Choosing moments to bound the energy of a seven-site cluster with 11 bonds in the attractive Hubbard model

The seven sites have one orbital each, and the 11 bonds are 1–2–3–4–5, 1–5, 1–6, 1–7, 2–6, 2–7, 3–6 and 3–7. The Hamiltonian is H = −t Σ hᵢⱼ + U Σ nᵢ↑nᵢ↓, where hᵢⱼ = Σσ (c†ᵢσ cⱼσ + h.c.) hops along a bond. Here t = 1 and U = −4, so energies are in units of t.

E₀ is the lowest energy of this finite lattice model with seven electrons. Which of 10 families of constraints raise a lower bound on it most?

Bounds are rounded outwards (lower ones down, upper ones up), and in the table of candidates, shares between 1.5% and 2% are rounded down. Unless stated otherwise, gaps and percentages come from the printed numbers.

The one-electron levels are −3.395, −1.058, −0.618, 0, 1.284, 1.618 and 2.169, so seven free electrons leave an open shell, with one in the orbital at 0, at a total of −10.14. With the interaction, the best determinant found gives E₀ ≤ −17.407, and a Lanczos vector of spin 1/2 over 1225 determinants gives E₀ ≤ −18.345. Their difference, 0.938, serves as the correlation energy.

A ground state chosen with total Sᶻ = ½ makes the matrix ⟨A†B⟩ positive semidefinite for A, B in any list of operators, and has ⟨A†(Σnᵢ − 7)⟩ = ⟨A†(Sᶻ − ½)⟩ = 0, so the least ⟨H⟩ under these conditions is a lower bound. The first list has 1, cᵢσ, nᵢ, nᵢ↑nᵢ↓, cᵢ↑cᵢ↓, the spins Sᵢ and their adjoints. Averaging over the four permutations of the sites that preserve H leaves 133 unknown moments, and the bound is −22.142, which up to rounding is the free value plus U for three pairs. No state has the optimal moments found. They make site 4 empty, single and double with probabilities p₀ = 0.397, p₁ = 0.000 and p₂ = 0.603, for which Cauchy–Schwarz limits √(⟨h₃₄⟩² + ⟨h₄₅⟩²) to √(8p₁)(√p₀ + √p₂) = 0.00, yet they have √(1.307² + 1.308²) = 1.85.

At site 6 the equations of motion are
  [c₆↑, H] = −c₁↑ − c₂↑ − c₃↑ − 4n₆↓c₆↑,
  [n₆↓c₆↑, H] = −4n₆↓c₆↑ − (n₆↓c₁↑ − S⁻₆c₁↓ + c†₁↓c₆↑c₆↓) − (n₆↓c₂↑ − S⁻₆c₂↓ + c†₂↓c₆↑c₆↓) − (n₆↓c₃↑ − S⁻₆c₃↓ + c†₃↓c₆↑c₆↓).
They suggest some of these 10 candidates, each taken together with adjoints, spin-rotated images and i ↔ j:
- Hubbard operators: nᵢ↓cᵢ↑ on the 7 sites
- bond hops: c†ᵢσ cⱼσ′ on the 11 bonds
- bond pairs: cᵢσ cⱼσ′ on the 11 bonds
- charge-dressed electrons: nᵢcⱼ↑ on the 11 bonds
- pair-dressed holes: c†ⱼ↓cᵢ↑cᵢ↓ on the 11 bonds
- spin-3/2 operators: S⁺ᵢcⱼ↓ on the 11 bonds
- assisted hops: Σσ (nᵢ,−σ − ½)c†ᵢσ cⱼσ on the 11 bonds
- distant pair dressings: c†ₖ↓cᵢ↑cᵢ↓ on the 10 pairs i, k two bonds apart
- distant pairs: cᵢσ cₖσ′ on the 10 pairs i, k two bonds apart
- three-site density matrices: ρ ⪰ 0 on the 18 connected triples

Each round tries every candidate left. The table gives the share of the remaining gap that it closes, and the best is kept. A row ends when its family is kept. We stop after six rounds. Figures for sets whose bounds aren't printed use unrounded values.

candidate | round 1 | round 2 | round 3 | round 4 | round 5 | round 6
Hubbard operators | 74%
bond hops | 64% | 7% | 9% | 7% | 3% | 5%
bond pairs | 0% | 0% | 3% | 4% | 0.1% | 0%
charge-dressed electrons | 0% | 28% | 13% | 33%
pair-dressed holes | 0% | 20% | 24%
spin-3/2 operators | 1.8% | 1% | 9% | 11% | 14% | 15%
assisted hops | 40% | <0.1% | 0.3% | 1% | 0% | 0%
distant pair dressings | 0% | 19% | 20% | 18% | 23%
distant pairs | 0% | 0% | 0% | 0% | 0% | 0.3%
three-site density matrices | 67% | 51%

round | added | moments | largest block | seconds for the kept set | E₀ ≥ | gap/correlation energy
1 | Hubbard operators | 187 | 11 | 0.08 | −19.341 | 106%
2 | three-site density matrices | 1231 | 11 | 1.7 | −18.837 | 52%
3 | pair-dressed holes | 1343 | 17 | 2.0 | −18.720 | 40%
4 | charge-dressed electrons | 1581 | 26 | 3.9 | −18.596 | 27%
5 | distant pair dressings | 1991 | 34 | 6.0 | −18.538 | 21%
6 | spin-3/2 operators | 2546 | 43 | 7.9 | −18.509 | 17%

The charge-dressed electrons work together with the Hubbard operators: they raise the bound by under 0.001 in round 1, but by 0.274 in round 2. Once the Hubbard operators are in, the gain from three-site density matrices falls from 2.550 to 0.504. Leaving one family out of the final set multiplies its gap by 3.3 (Hubbard operators), 1.68 (three-site density matrices), 1.67 (pair-dressed holes), 1.67 (charge-dressed electrons), 1.33 (distant pair dressings) and 1.18 (spin-3/2 operators).

Here are some uncertified moments of the optima found, beside the symmetry-averaged trial state's. Spin correlations are left out where the energy needn't fix them yet.

moment | round 1 | round 2 | round 6 | trial state
⟨n₁⟩ | 0.979 | 1.014 | 0.995 | 1.076
⟨n₂⟩ | 0.618 | 0.525 | 0.484 | 0.466
⟨n₄⟩ | 1.237 | 1.181 | 1.218 | 1.263
⟨n₆⟩ | 0.975 | 1.042 | 1.045 | 0.928
⟨n₁↑n₁↓⟩ | 0.353 | 0.366 | 0.345 | 0.385
⟨n₂↑n₂↓⟩ | 0.174 | 0.120 | 0.106 | 0.089
⟨n₄↑n₄↓⟩ | 0.494 | 0.469 | 0.489 | 0.513
⟨n₆↑n₆↓⟩ | 0.381 | 0.374 | 0.356 | 0.254
⟨h₁₂⟩ | 0.701 | 0.699 | 0.700 | 0.714
⟨h₁₅⟩ | 0.971 | 0.999 | 0.988 | 1.091
⟨h₁₆⟩ | 0.682 | 0.673 | 0.644 | 0.643
⟨h₂₆⟩ | 0.835 | 0.772 | 0.789 | 0.792
⟨h₄₅⟩ | 1.084 | 1.050 | 1.030 | 1.014
⟨S₁·S₂⟩ | – | −0.023 | −0.036 | −0.036
⟨S₁·S₅⟩ | – | −0.062 | −0.063 | −0.071
⟨S₁·S₆⟩ | – | −0.020 | −0.026 | −0.025
⟨S₂·S₆⟩ | – | −0.029 | −0.035 | −0.031

The mean occupations per one-electron orbital, each rounded on its own, are:

level | round 1 | round 2 | round 6 | trial state
−3.395 | 1.965 | 1.949 | 1.914 | 1.901
−1.058 | 1.857 | 1.768 | 1.796 | 1.839
−0.618 | 1.570 | 1.605 | 1.612 | 1.826
0.000 | 1.119 | 1.201 | 1.190 | 1.000
1.284 | 0.150 | 0.131 | 0.097 | 0.073
1.618 | 0.266 | 0.220 | 0.248 | 0.230
2.169 | 0.072 | 0.126 | 0.143 | 0.131

With the multipliers checked in interval arithmetic, the families kept give −18.509 ≤ E₀ ≤ −18.345. For other values of U, here is the bracket with the first list and Hubbard operators, and the share of it that one more family closes.

U | −8 | −2 | 1 | 2 | 4 | 8 | 16
E₀ ≤ | −28.796 | −13.888 | −8.535 | −7.106 | −4.847 | −2.649 | −1.377
E₀ ≥ | −30.292 | −14.257 | −8.615 | −7.434 | −5.816 | −3.968 | −2.323
bond hops | 1% | 19% | 16% | 17% | 11% | 7% | 5%
bond pairs | 0% | 0% | 0% | 0% | 0% | 0% | 0%
charge-dressed electrons | 25% | 42% | 44% | 31% | 17% | 11% | 9%
pair-dressed holes | 16% | 33% | 20% | 14% | 8% | 5% | 3%
spin-3/2 operators | 1% | 4% | 5% | 3% | 1% | 1% | 1%
assisted hops | 1% | 0% | 0% | 0% | 0.2% | 5% | 11%
distant pair dressings | 15% | 32% | 22% | 16% | 4% | 1% | 0.2%
distant pairs | 0% | 0% | 0% | 1% | 0% | 0% | 0%
three-site density matrices | 48% | 58% | 58% | 57% | 48% | 44% | 49%